Ground state of a quantum tree with four Dirichlet ends

The wires are AD, BC, AO, DO, GO, GO of length 1; AB, BE, DF, FG, FH of length 3. On each, the Hamiltonian is −d²/dx². At an end marked O, ψ = 0. At the vertices A to H, ψ is continuous and its outgoing slopes add up to zero. Bound the lowest level λ₁.

Bounds are rounded outwards (lower ones down, upper ones up), and the tabulated energies are rounded up. Gaps come from the printed bounds.

The total length is 21, and cutting AB, BC, BE or FH would isolate a part from O, so rearrangement onto an interval with one free end gives λ₁ ≥ π²/1764 ≥ 0.00559.

The torsion function w solves −w″ = 1. Its vertex values, named after the vertices, obey Σ(own − neighbour's)/ℓ = Σℓ/2, summed over a vertex's wires, of lengths ℓ:

14A − 2B − 6D = 15
−2A + 10B − 6C − 2E = 21
−2B + 2C = 1
−6A + 14D − 2F = 15
−2B + 2E = 9
−2D + 6F − 2G − 2H = 27
−2F + 14G = 15
−2F + 2H = 9

So (A, B, C, D, E, F, G, H) = (14, 47, 48, 12, 56, 27, 6, 36)/2.

wire | ℓ | w, with x from the first end | maximum | ∫w | ∫w²
AB | 3 | 7 + 7x − x²/2 | 47/2 at B | 48 | 836.40
AD | 1 | 7 − x/2 − x²/2 | 7 at A | 79/12 | 43.43
BC | 1 | 47/2 + x − x²/2 | 24 at C | 143/6 | 568.05
BE | 3 | 47/2 + 3x − x²/2 | 28 at E | 159/2 | 2112.15
DF | 3 | 6 + 4x − x²/2 | 27/2 at F | 63/2 | 345.15
FG | 3 | 27/2 − 2x − x²/2 | 27/2 at F | 27 | 270.90
FH | 3 | 27/2 + 3x − x²/2 | 18 at H | 99/2 | 822.15
AO | 1 | 7 − 13x/2 − x²/2 | 7 at A | 43/12 | 16.93
DO | 1 | 6 − 11x/2 − x²/2 | 6 at D | 37/12 | 12.51
GO | 1 | 3 − 5x/2 − x²/2 | 3 at G | 19/12 | 3.26
GO | 1 | 3 − 5x/2 − x²/2 | 3 at G | 19/12 | 3.26

For a positive function, the least value of −w″/w is a lower bound (Barta), so λ₁ ≥ 1/max w ≥ 0.03571. As a trial state, w gives λ₁ ≤ ∫w/∫w² ≈ 275.75/5034.2, at most 0.05478.

Grounding one more vertex (ψ = 0 there) gives a lowest level of at most λ₂. The new torsion function peaks at 21 for A, 16.95 for B, 429/25 for C, 25 for D, 17.31 for E, 589/22 for F, 557/20 for G and 27.39 for H. With B grounded it has A = 441/157, C = 1/2, D = 1273/314, E = 9/2, F = 1955/157, G = 895/314, H = 5323/314 and peaks at H, so Barta gives λ₂ ≥ 0.0589.

The energy of w is 275.75/5034.2 ≈ 0.05478, and its variance is 21/5034.2 − 0.05478² ≈ 0.001171. Temple's bound is 0.05478 − 0.001171/(0.0589 − 0.05478), which leaves nothing. Each further step solves −v″ = w and replaces w by v. The table gives its energy and variance, and Temple's bound both with λ₂ ≥ 0.0589 and with λ₂ ≥ 0.0842, which an exact count of levels proves.

step | upper | variance | lower, with 0.0589 | with 0.0842 | smaller gap/upper | time so far
1 | 0.05478 | 0.001171 | no bound | 0.01497 | 73% | <1 ms
2 | 0.049054 | 9.09×10⁻⁵ | 0.03982 | 0.04646 | 5.3% | 2 ms
3 | 0.0473971 | 2.861×10⁻⁵ | 0.04490 | 0.04661 | 1.7% | 4 ms
4 | 0.046864 | 9.0×10⁻⁶ | 0.04611 | 0.04662 | 0.52% | 5 ms

With the bound on λ₂ at 1.80 times the last energy, this converges slowly. On a wire of length ℓ, a solution of energy k² is fixed by its end values, which allows an exact count. The number of levels below k² is Σ⌊kℓ/π⌋ plus the number of negative Gaussian pivots of the vertex matrix with diagonal Σ cot kℓ and off-diagonals −1/sin kℓ.

Here every kℓ is below π, so only the pivots count.

k | pivots, A to H | count
0.2159 | 10.4, 6.94, 1.42, 8.10, 0.011, 2.37, 9.28, 0.015 | 0
0.216 | 10.4, 6.94, 1.42, 8.10, 0.0099, 2.26, 9.22, −0.055 | 1

The count alone gives 0.046612 ≤ λ₁ ≤ 0.046656. The iteration's best lower bound is sharper, so in all 0.04662 ≤ λ₁ ≤ 0.046656.